Two strictly correlated electrons in a nanocrystal of 11 cubes

In continuous space, the density ρ is constant on unit cubes, listed with their lowest corners: A (0,2,0) 0.2, B (1,2,0) 0.25, C (1,1,1) 0.05, D (0,2,1) 0.25, E (1,2,1) 0.15, F (0,3,1) 0.2, G (1,3,1) 0.25, H (2,3,1) 0.1, J (1,4,1) 0.25, K (0,0,2) 0.05, L (0,2,2) 0.25. Pairs at distance d repel with w = 1/√(d² + 1). V is the least mean repulsion of any plan, a joint distribution of the 2 positions with density ρ.

Bounds on V are rounded outwards (lower ones down, upper ones up), and the constant κ is rounded up. Gaps come from the printed numbers.

With ∫rρ = (2.15, 5.9, 2.85) and ∫r²ρ = 27.10, the mean d² of a pair is at most about 2(27.10 − 47.56/2) = 6.64, which would need a fixed centre of mass. As w is falling and convex in d², V ≥ 0.361.

A plan on cell centres becomes a continuous one, with the same distances, when all particles slide together across their cells. This one gives V ≤ 0.442:
probability | cells | d² | repulsion, rounded
0.2 | AG | 3 | 0.500
0.25 | BL | 5 | 0.408
0.05 | CF | 5 | 0.408
0.05 | DH | 5 | 0.408
0.2 | DJ | 5 | 0.408
0.1 | EF | 2 | 0.577
0.05 | EJ | 4 | 0.447
0.05 | FH | 4 | 0.447
0.05 | GK | 11 | 0.289

For a lower bound, take any plan and round each coordinate up or down at random, independently and without bias, to a mesh of spacing h. That adds a variance of h²/6 on average, so if w″ ≤ κ the repulsion rises by at most κh²/6 for each pair and axis, or κh²/2 in all. Here w″ peaks at d² = 1.5, and κ = 0.203 suffices. Whatever the plan, each cell's weight goes equally to its corners, giving node occupations m. So for any potential u on the nodes, the rounded plan costs at least the mesh bound, Σmu + min(repulsion − Σu), minimized over all their configurations. For h = 1, with an optimal u rounded:
y = 2, z = 0, x = 0, 1, 2: m = 0.025, 0.05625, 0.03125; u = 0.134, 0.165, 0.134
y = 3, z = 0, x = 0, 1, 2: m = 0.025, 0.05625, 0.03125; u = 0.165, 0.204, 0.165
y = 1, z = 1, x = 1, 2: m = 0.00625, 0.00625; u = 0.133, 0.118
y = 2, z = 1, x = 0, 1, 2: m = 0.05625, 0.1125, 0.05625; u = 0.178, 0.24, 0.209
y = 3, z = 1, x = 0, 1, 2, 3: m = 0.08125, 0.1625, 0.09375, 0.0125; u = 0.24, 0.329, 0.254, 0.147
y = 4, z = 1, x = 0, 1, 2, 3: m = 0.025, 0.0875, 0.075, 0.0125; u = 0.195, 0.254, 0.224, 0.133
y = 5, z = 1, x = 1, 2: m = 0.03125, 0.03125; u = 0.147, 0.133
y = 0, z = 2, x = 0, 1: m = 0.00625, 0.00625; u = 0.03, 0.043
y = 1, z = 2, x = 0, 1, 2: m = 0.00625, 0.0125, 0.00625; u = 0.105, 0.118, 0.105
y = 2, z = 2, x = 0, 1, 2: m = 0.0625, 0.0875, 0.025; u = 0.163, 0.225, 0.192
y = 3, z = 2, x = 0, 1, 2, 3: m = 0.0875, 0.1375, 0.0625, 0.0125; u = 0.225, 0.314, 0.239, 0.133
y = 4, z = 2, x = 0, 1, 2, 3: m = 0.025, 0.0875, 0.075, 0.0125; u = 0.178, 0.239, 0.209, 0.12
y = 5, z = 2, x = 1, 2: m = 0.03125, 0.03125; u = 0.133, 0.12
y = 0, z = 3, x = 0, 1: m = 0.00625, 0.00625; u = 0, 0.009
y = 1, z = 3, x = 0, 1: m = 0.00625, 0.00625; u = 0.058, 0.075
y = 2, z = 3, x = 0, 1: m = 0.03125, 0.03125; u = 0.12, 0.15
y = 3, z = 3, x = 0, 1: m = 0.03125, 0.03125; u = 0.15, 0.183
Rounded down, Σmu is 0.4283 and the minimum is −0.0715, with particles at (1, 2, 1) and (2, 5, 1).

Finer meshes, with upper bounds from sliding plans across cells of side h (the best of which stands for V in gap/V), give
h | nodes | mesh bound | κh²/2, rounded up | V ≥ | V ≤ | gap/V | time
1 | 47 | 0.356 | 0.102 | 0.254 | 0.442 | 47% | 0.02 s
1/2 | 203 | 0.383 | 0.026 | 0.357 | 0.406 | 12% | 0.1 s
1/3 | 535 | 0.3891 | 0.0113 | 0.3778 | 0.3992 | 5.4% | 0.4 s
1/4 | 1109 | 0.3912 | 0.0064 | 0.3848 | 0.3969 | 3.0% | 2 s

Averages over the finest plan (uncertified):
one electron in | its partner's position | distance
A, around (0.5, 2.5, 0.5) | (1.5, 3.4, 1.9) | 2.2
B, around (1.5, 2.5, 0.5) | (0.6, 3.1, 2.2) | 2.3
C, around (1.5, 1.5, 1.5) | (0.9, 3.7, 1.4) | 2.4
D, around (0.5, 2.5, 1.5) | (1.9, 4.0, 1.4) | 2.4
E, around (1.5, 2.5, 1.5) | (0.6, 3.6, 1.4) | 2.2
F, around (0.5, 3.5, 1.5) | (1.7, 2.1, 1.2) | 2.2
G, around (1.5, 3.5, 1.5) | (0.4, 2.0, 1.4) | 2.3
H, around (2.5, 3.5, 1.5) | (0.3, 2.8, 1.3) | 2.4
J, around (1.5, 4.5, 1.5) | (0.9, 2.4, 1.4) | 2.4
K, around (0.5, 0.5, 2.5) | (1.1, 3.2, 1.4) | 3.1
L, around (0.5, 2.5, 2.5) | (1.4, 3.0, 0.7) | 2.3